Symmetry sectors of spinless fermions on a graph of six sites and ten bonds

The bonds ⟨ij⟩ are 1–2, 1–3, 1–4, 2–5, 2–6, 3–4, 3–5, 3–6, 4–5, 4–6. N fermions have H = Σ [V nᵢnⱼ − t(cᵢ†cⱼ + cⱼ†cᵢ)]. Enclose the lowest eigenvalue E₀, and find its symmetry, for
  (a) N = 3; t = −1; V = −1
  (b) N = 3; t = 1; V = 6

Bounds are rounded outwards (lower ones down, upper ones up).

(a) Label each site by its occupation, and order the creation operators by site. A symmetry relabels them, and reordering gives a sign. Split the 20 states by their signs under the site swap (1 5)(3 4) and the site swap (1 5). In a sector, the amplitudes of a few configurations fix the rest, and each row below gives Hψ at one of them.

Sector (+ +), on 111000, 110001, 101001, 011001: [[−1, 1, −1, 0], [2, −2, 0, −2], [−1, 0, −1, 1], [0, −2, 2, −1]]. Its characteristic polynomial is x⁴ + 5x³ − 14x − 10 = (x + 1)(x³ + 4x² − 4x − 10). At x = −4.4 − u, x³ + 4x² − 4x − 10 is −(u³ + 9.2u² + 18.88u + 0.144), which has no zero for u ≥ 0, and at x = −4.3 it has the other sign, 1.653. The factor x + 1 vanishes at −1. So the lowest root lies between −4.4 and −4.3.

Sector (+ −), on 111000, 101100, 101010, 101001: [[−3, 0, −1, −1], [0, −3, 2, 2], [−2, 2, −3, 0], [−1, 1, 0, −3]]. Its polynomial is x⁴ + 12x³ + 45x² + 54x = x(x + 3)²(x + 6). The lowest root is −6.

Sector (− +), on 111000, 101100, 101001, 011100, 011001, 001101: [[−3, 0, −1, 1, 0, 0], [0, −3, 2, 1, 0, 0], [−1, 1, −3, 0, 1, −1], [4, 2, 0, −1, 2, 1], [0, 0, 2, 1, −3, 0], [0, 0, −4, 1, 0, −3]]. Its polynomial is x⁶ + 16x⁵ + 87x⁴ + 162x³ − 54x² − 324x = x(x + 3)²(x + 6)(x² + 4x − 6). The factor x² + 4x − 6 first vanishes at −2 − √10 ≈ −5.16. The lowest root is −6.

Sector (− −), on 111000, 110010, 110001, 101010, 101001, 100011: [[−1, 1, 1, −1, −1, 0], [4, −2, 0, 0, 0, −1], [2, 0, −2, 0, 0, 1], [−2, 0, 0, −1, 0, −1], [−1, 0, 0, 0, −1, 1], [0, −1, 2, −2, 4, 0]]. Its polynomial is x⁶ + 7x⁵ + x⁴ − 65x³ − 62x² + 130x + 150 = (x³ + 3x² − 7x − 15)(x³ + 4x² − 4x − 10). At x = −4.4 − u, x³ + 4x² − 4x − 10 is −(u³ + 9.2u² + 18.88u + 0.144), and at x = −4.3 it is 1.653. At x = −4 − u, x³ + 3x² − 7x − 15 is −(u³ + 9u² + 17u + 3). So the lowest root lies between −4.4 and −4.3.

So E₀ = −6, in sectors (+ −) and (− +). Every level of the other sectors is at least 1.60 higher. A bound from the fully symmetric sector alone would have been false.

(b) Split the 20 states by their signs under the site swap (1 5)(3 4) and the site swap (1 5).

Sector (+ +), on 111000, 110001, 101001, 011001: [[11, −1, 1, 0], [−2, 12, 0, 2], [1, 0, 11, −1], [0, 2, −2, 11]]. Each diagonal entry, less the sizes of the rest of its row, gives the start of a Gershgorin disc: 9, 8, 9, 7. So no level is below 7.

Sector (+ −), on 111000, 101100, 101010, 101001: [[13, 0, 1, 1], [0, 18, −2, −2], [2, −2, 13, 0], [1, −1, 0, 13]]. Gershgorin's discs start at 11, 14, 9, 11. So no level is below 9.

Sector (− +), on 111000, 101100, 101001, 011100, 011001, 001101: [[13, 0, 1, −1, 0, 0], [0, 18, −2, −1, 0, 0], [1, −1, 13, 0, −1, 1], [−4, −2, 0, 6, −2, −1], [0, 0, −2, −1, 13, 0], [0, 0, 4, −1, 0, 18]]. Its polynomial is x⁶ − 81x⁵ + 2667x⁴ − 45487x³ + 421086x² − 1985406x + 3657870 = (x³ − 44x² + 628x − 2910)(x³ − 37x² + 411x − 1257). At x = 5 − u, x³ − 37x² + 411x − 1257 is −(u³ + 22u² + 116u + 2), and at x = 5.1 it is 9.381. At x = 10 − u, x³ − 44x² + 628x − 2910 is −(u³ + 14u² + 48u + 30). So the lowest root lies between 5 and 5.1.

Sector (− −), on 111000, 110010, 110001, 101010, 101001, 100011: [[11, −1, −1, 1, 1, 0], [−4, 12, 0, 0, 0, 1], [−2, 0, 12, 0, 0, −1], [2, 0, 0, 11, 0, 1], [1, 0, 0, 0, 11, −1], [0, 1, −2, 2, −4, 0]]. Its polynomial is x⁶ − 57x⁵ + 1281x⁴ − 14075x³ + 73728x² − 126570x − 141750 = (x³ − 34x² + 376x − 1350)(x³ − 23x² + 123x + 105). At x = −0.75 − u, x³ − 23x² + 123x + 105 is −(u³ + 25.25u² + 159.1875u + 0.609…), and at x = −0.74 it is about 0.98. At x = 8 − u, x³ − 34x² + 376x − 1350 is −(u³ + 10u² + 24u + 6). So the lowest root lies between −0.75 and −0.74.

So −0.75 ≤ E₀ ≤ −0.74, in sector (− −). Every level of the other sectors is at least 5.74 higher. A bound from the fully symmetric sector alone would have been false.